Relaxation rate of a kinetically constrained three-state chain

In equilibrium the sites of an infinite chain independently hold 0, 1 or 2, with probabilities 1/6, 1/2 and 1/3. Site i is redrawn at rate 1 in the surroundings 0·1, 0·2, 1·1, 2·0, 2·1, 2·2 and at rate 2 in the surroundings 0·0, 1·0 (the dot is site i), and is frozen otherwise. Bound the generator's gap Δ.

All bounds are rounded outwards (lower ones down, upper ones up). The percentage width comes from the printed bounds, as does the percentage after “at least”, which is rounded down.

Minus the generator is H = Σhᵢ, where hᵢ = g(1 − average over site i), and the rate g depends on the context, which is written with a dot for that site. A site with 1 on its right is always mobile, so that string can spread to free any site, and only constants are invariant.

On 2 free sites (in parentheses) between fixed ones, the slowest blocks of H are
0(00,01,02,10,11,12,20,21,22)2: [[15,−3,−2,−6,0,0,−4,0,0], [−1,8,−2,0,−3,0,0,−2,0], [−1,−3,9,0,0,−3,0,0,−2], [−2,0,0,6,0,0,−4,0,0], [0,−1,0,0,3,0,0,−2,0], [0,0,−1,0,0,3,0,0,−2], [−2,0,0,−6,0,0,13,−3,−2], [0,−1,0,0,−3,0,−1,7,−2], [0,0,−1,0,0,−3,−1,−3,8]]/6, characteristic polynomial x(x − 2)(2x² − 4x + 1)(6x² − 24x + 19)(12x³ − 48x² + 49x − 12), eigenvalues 0, (2 − √2)/2, 0.361, 1.08, (12 − √30)/6, …
2(00,01,02,10,11,12,20,21,22)2: [[10,−3,−2,−3,0,0,−2,0,0], [−1,8,−2,0,−3,0,0,−2,0], [−1,−3,9,0,0,−3,0,0,−2], [−1,0,0,3,0,0,−2,0,0], [0,−1,0,0,3,0,0,−2,0], [0,0,−1,0,0,3,0,0,−2], [−1,0,0,−3,0,0,9,−3,−2], [0,−1,0,0,−3,0,−1,7,−2], [0,0,−1,0,0,−3,−1,−3,8]]/6, characteristic polynomial x(x − 1)²(x − 2)²(2x² − 4x + 1)², eigenvalues 0, (2 − √2)/2 (×2), 1 (×2), (2 + √2)/2 (×2), 2 (×2)

A short certificate, checked exactly, is M = 0.55{h₁,h₂} + 0.45{h₂,h₃} + {h₁,h₃} + ΣᵢΣ_P aᵢ(P) g(P) Pᵢ ≥ 0, where h = Σg(P) P, with one projector P for each context:
context | g | a₁, a₂, a₃ | g − Σa
0·0 | 2 | 0.85, 0.7, 0.33 | 0.12
0·1 | 1 | 0.4, 0.3, 0.18 | 0.12
0·2 | 1 | −0.2, 0.6, 0.48 | 0.12
1·0 | 2 | 0.93, 0.9, 0.05 | 0.12
1·1 | 1 | 0.35, 0.52, 0.01 | 0.12
2·0 | 1 | 0.35, 0.25, 0.28 | 0.12
2·1 | 1 | 0.35, 0.28, 0.25 | 0.12
2·2 | 1 | −0.1, 0.7, 0.28 | 0.12
The anticommutators have total weight 1 at each distance up to 2, as in H², and farther terms commute and have products ≥ 0. So the translates of M add up to at most H² − 0.12H, and Δ ≥ 0.12.

Upper bounds. A test function Σₓe^(ikx)uₓ gives Δ ≤ f/S, its Dirichlet form over its variance, per site. Below, [w] is 1 where the string w occurs and 0 elsewhere. For u = [12] at k = π, f sums probability × rate × |change|² over one direction of each move that contributes: 0(1→0)2 1/36 × 1/6 × 1; 0(2→1)2 1/54 × 1/2 × 1; 1(2→0)0 1/36 × 1/3 × 1; 1(2→0)1 1/12 × 1/6 × 1; 1(2→1)0 1/36 × 1 × 1; 1(2→1)1 1/12 × 1/2 × 1; 2(1→0)2 1/18 × 1/6 × 1; 2(2→1)2 1/27 × 1/2 × 1. S is the Fourier sum of the covariances at all distances. The best few distinct bounds from each length of string, with k the best multiple of π/2 or π/3 for each u:
u | mean | covariance at distance 0, 1, … | k | S | f | Δ ≤
[0] | 1/6 | 5/36 | 0 | 5/36 | 85/648 | 17/18
[12] | 1/6 | 5/36, −1/36 | π | 7/36 | 29/216 | 29/42
[22] | 1/9 | 8/81, 2/81 | 0 | 4/27 | 13/81 | 13/12
[112] | 1/12 | 11/144, −1/144, −1/144 | π | 11/144 | 2/27 | 32/33
[122] | 1/18 | 17/324, −1/324, −1/324 | π | 17/324 | 29/648 | 29/34
Optimizing u on 1, 2, 3, 4, 5 sites (2, 6, 18, 54, 162 parameters, 0.1 s) gives Δ ≤ 17/18, 0.635, 0.454, 0.4343, 0.4340 at k = 0, π, π, π, π.

Lower bounds. Let εₘ be the least nonzero level of m consecutive terms with the worst fixed boundary. Terms more than 1 apart commute, so their products are ≥ 0, and ‖h‖ ≤ 2. Squaring the block and adding its translates, as Knabe did, then gives Δ ≥ (mεₘ − 2)/(m − 1), which no length below makes positive. More flexibly, a semidefinite program makes Σᵢⱼhᵢhⱼ/(m − |i − j|) − γΣhᵢ/m + Y⊗1 − 1⊗Y ≥ 0 on the block, where Y acts on the excited states of m − 1 terms, within each class of strings that they connect. Over all translates Y cancels and only distant products are missing, so H² ≥ γH and Δ ≥ γ.
m | largest matrix | εₘ ≥ | that boundary | unknowns in Y | γ | seconds
2 | 9 | 0.2928 | 0…2 | 24 | fails (≈ −0.10) | 0.03
3 | 27 | 0.1326 | 1…2 | 316 | 0.355 | 0.1
4 | 81 | 0.1522 | 1…2 | 3159 | 0.4323 | 9
5 | 243 | 0.1537 | 1…2 | – | not run | 0.2

What mattered at m = 3. Each version of that inequality is limited by a worst block state (uncertified), whose products at distance 0, 1, … add up to about the best γ, in units of its energy. With Y = 0 it has 21, 51, 28% of its energy on successive terms, whereas Y forces equal shares.
version | % of its energy in the leading contexts | products by distance | γ
Y = 0 | 2·2: 39, 1·1: 22, 0·2: 21, 1·0: 8, the rest: 10 | 1.084, −1.422, 0.010 | none
no products beyond distance 1 | 1·1: 28, 2·2: 26, 2·1: 15, 0·2: 13, the rest: 18 | 1.101, −0.954 | 0.146
full | 1·1: 32, 2·1: 20, 2·2: 18, 1·0: 11, the rest: 19 | 1.116, −0.865, 0.105 | 0.355

So 0.4323 ≤ Δ ≤ 0.4340, a width of 0.39% of the upper bound. The level ε₅ ≤ 0.1538, with <1, 1, 24, 51, 24% of its energy on successive terms, lies at least 64% below Δ: the ends put it inside the bulk gap.